Can the atom pμ⁻ bind an electron?

With rounded mass ratios and Coulomb forces alone, (p, μ⁻, e⁻) has masses 1840, 207 and 1 and charges 1, −1 and −1. In the 3D continuum (ħ = 1),
H = p₁²/3680 + p₂²/414 + p₃²/2 − 1/r₁₂ − 1/r₁₃ + 1/r₂₃.
E is the bottom of the spectrum at zero total momentum.

Bounds within the proof are rounded outwards (lower ones down, upper ones up), with their coefficients rounded in the safe direction. Percentages come from the printed numbers.

1. Splitting off the atom. The atom's reduced mass is at least 186, so its ground state φ lies at least 69.75 below its other states. Particle 3, at R from the atom's centre of mass, has a reduced mass M < 1 and feels W = 1/r₂₃ − 1/r₁₃. Write ψ = φ·f(R) + χ, with χ orthogonal to φ at each R. The energy above the atom is then χ's part, f's part and their cross term. Without the repulsion, particle 3's kinetic energy and attraction are at least the hydrogenic −M/2. So χ's part is at least 69.25‖χ‖².

2. The static potential. In φ, particles 1 and 2 form clouds e^(−3680r) and e^(−414r) about the centre of mass, so W averages to (1840 + 1/R)e^(−3680R) − (207 + 1/R)e^(−414R). With x = 207R the negative term is x(1 + x)e^(−2x)/(207R²) < 0.3/(207R²), so the average is above −0.0015/R².

3. The coupling. With t = r/R, R²/|R − r|² averages over directions to Σ t^(2ℓ)/(2ℓ + 1) for t < 1, and to Σ t^(−2ℓ−2)/(2ℓ + 1) for t > 1. The ℓ = 0 term is at most 1, and the rest integrate over ln r to Σ 1/(2ℓ(ℓ + 1)) = 1/2. A cloud e^(−2x) has the weight 4x³e^(−2x) ≤ 13.5e^(−3) < 0.68 per unit of ln r. So each term of W has a mean square below (1 + 0.68/2)/R², and, as their signs differ, ⟨W²⟩ < 2.68/R². Using up χ's margin, 2|⟨χ|W|φf⟩| ≤ 69.25‖χ‖² + 0.0388∫f²/R², since 2.68/69.25 ≤ 0.0388.

4. Hardy's inequality. The kinetic energy of f is at least ∫f²/(8R²), and 0.0015 + 0.0388 < 1/8. So no state lies below the atom, while spreading f out approaches it.

Result: E is exactly the atom's energy, −1840·207/(2·2047) ≈ −93.03, so nothing binds. The proof uses 32.2% of Hardy's term. It would still work for a third particle of mass 3.0, as 0.0015 + 2.68/(69.75 − 3.0/2) ≤ 1/(8·3.0).

Second case. With rounded mass ratios and Coulomb forces alone, (p, μ⁻, e⁺) has masses 1840, 207 and 1 and charges 1, −1 and 1. In the 3D continuum (ħ = 1),
H = p₁²/3680 + p₂²/414 + p₃²/2 − 1/r₁₂ + 1/r₁₃ − 1/r₂₃.

1. Splitting off the atom. The atom's reduced mass is at least 186, so its ground state φ lies at least 69.75 below its other states. Particle 3, at R from the atom's centre of mass, has a reduced mass M < 1 and feels W = 1/r₁₃ − 1/r₂₃. So χ's part is at least 69.25‖χ‖².

2. The static potential. In φ, particles 1 and 2 form clouds e^(−3680r) and e^(−414r) about the centre of mass, so W averages to (207 + 1/R)e^(−414R) − (1840 + 1/R)e^(−3680R). That's positive, as the attracting cloud is the wider.

3. The coupling. As in the last case.

4. Hardy's inequality. The kinetic energy of f is at least ∫f²/(8R²), and 0.0388 < 1/8.

Result: E is exactly the atom's energy, −1840·207/(2·2047) ≈ −93.03, so nothing binds. The proof uses 31.0% of Hardy's term. It would still work for a third particle of mass 3.1, as 2.68/(69.75 − 3.1/2) ≤ 1/(8·3.1).